A trapped atom with Weyl spin–orbit coupling

A spin-½ particle in three continuum dimensions has H = ½p² + ½r² + 0.25σ·p + ½σ·L, with Pauli matrices σ and ħ = m = 1. Enclose E, the lowest level of total angular momentum J = 3/2.

Bounds, including intermediate ones, are rounded outwards (lower ones down, upper ones up). Relative gaps and percentages come from the printed numbers.

The oscillator states (n, ℓ) in this sector have ℓ = 1 or 2, and energy 2n + ℓ + 3/2. On them σ·L = 1 and −3. The term in σ·p joins (n, 1) to (n, 2), with the squared element 0.0625(n + 5/2), and (n, 2) to (n + 1, 1), with 0.0625(n + 1). The sector is a chain with energies aᵢ and bonds bᵢ from i to i + 1:
i | n, ℓ | aᵢ | bᵢ²
0 | 0, 1 | 3 | 5/32
1 | 0, 2 | 2 | 0.0625
2 | 1, 1 | 5 | 7/32
3 | 1, 2 | 4 | 0.125
4 | 2, 1 | 7 | 9/32
5 | 2, 2 | 6 | 0.1875
6 | 3, 1 | 9 | 0.34375

Cutting the chain gives upper bounds. For lower bounds, Cauchy–Schwarz trades each bond b of the tail for shifts −w and −b²/w of its two sites. If the tail then stays above ε, there are at most as many levels below ε as negative pivots dᵢ = aᵢ − ε − bᵢ²/dᵢ₊₁.

Keep 3 sites, with w alternating between 0.11 and 0.032 from b₂ on. Site 3 becomes 4 − 0.032 − (7/32)/0.11 ≥ 1.97936, and site 4 becomes 7 − 0.11 − 0.125/0.032 ≥ 2.98375. Every two sites these rise by 1.4 and 0.047. At ε = 1.84428:
  d₂ = 3.15572 − 0.11 ≈ 3.04572
  d₁ = 0.15572 − 0.0625/3.04572 ≈ 0.1351994
  d₀ = 1.15572 − (5/32)/0.1351994 ≈ 0.000020
With no negative pivots, E ≥ 1.84428. The plain cut at ε = 1.84492 has
  d₂ = 3.15508
  d₁ = 0.15508 − 0.0625/3.15508 ≈ 0.1352707
  d₀ = 1.15508 − (5/32)/0.1352707 ≈ −0.000011
With one negative pivot, E ≤ 1.84492.

Keep 5 sites, with w alternating between 0.069 and 0.032 from b₄ on. Site 5 becomes 6 − 0.032 − (9/32)/0.069 ≥ 1.891913043, and site 6 becomes 9 − 0.069 − 0.1875/0.032 ≥ 3.071625000. Every two sites these rise by 1.1 and 0.047. At ε = 1.844326025:
  d₄ = 5.155673975 − 0.069 ≈ 5.086674
  d₃ = 2.155673975 − 0.125/5.086674 ≈ 2.131099961
  d₂ = 3.155673975 − (7/32)/2.131099961 ≈ 3.053027453
  d₁ = 0.155673975 − 0.0625/3.053027453 ≈ 0.13520249187
  d₀ = 1.155673975 − (5/32)/0.13520249187 ≈ 0.0000000089
With no negative pivots, E ≥ 1.844326025. The plain cut at ε = 1.844326121 has
  d₄ = 5.155673879
  d₃ = 2.155673879 − 0.125/5.15567 ≈ 2.1314287
  d₂ = 3.155673879 − (7/32)/2.1314287 ≈ 3.05304319
  d₁ = 0.155673879 − 0.0625/3.05304319 ≈ 0.13520250139
  d₀ = 1.155673879 − (5/32)/0.13520250139 ≈ −0.0000000057
With one negative pivot, E ≤ 1.844326121.

In exact arithmetic, with gaps relative to the oscillator energy 1:
sites | first w | lower | upper | relative gap | seconds
1 | 1.2 | 1.7 | 3.1 | 1.4 | 0.02
2 | 0.032 | 1.833 | 1.863 | 0.030 | 0.03
3 | 0.11 | 1.84428 | 1.84492 | 6.4e-4 | 0.03
4 | 0.032 | 1.8443238 | 1.8443331 | 9.3e-6 | 0.03
5 | 0.069 | 1.844326025 | 1.844326121 | 9.6e-8 | 0.03

The eigenstate's weights on sites 0 to 4 are about 0.1041, 0.8896, 0.0060, 2.9e-4 and 1.4e-6 (uncertified). Second-order perturbation theory from site 1 gives 2 − (5/32)/1 − 0.0625/3 ≈ 1.8229, which is below the best lower bound by 2.1% of 1.

The lowest level at four values of J:
J | without σ·p | lower | upper
1/2 | 1.5 | 1.17962 | 1.17963
3/2 | 2 | 1.84432 | 1.84433
5/2 | 2.5 | 2.38107 | 2.38108
7/2 | 3 | 2.89671 | 2.89672
Of these, J = 1/2 is the lowest.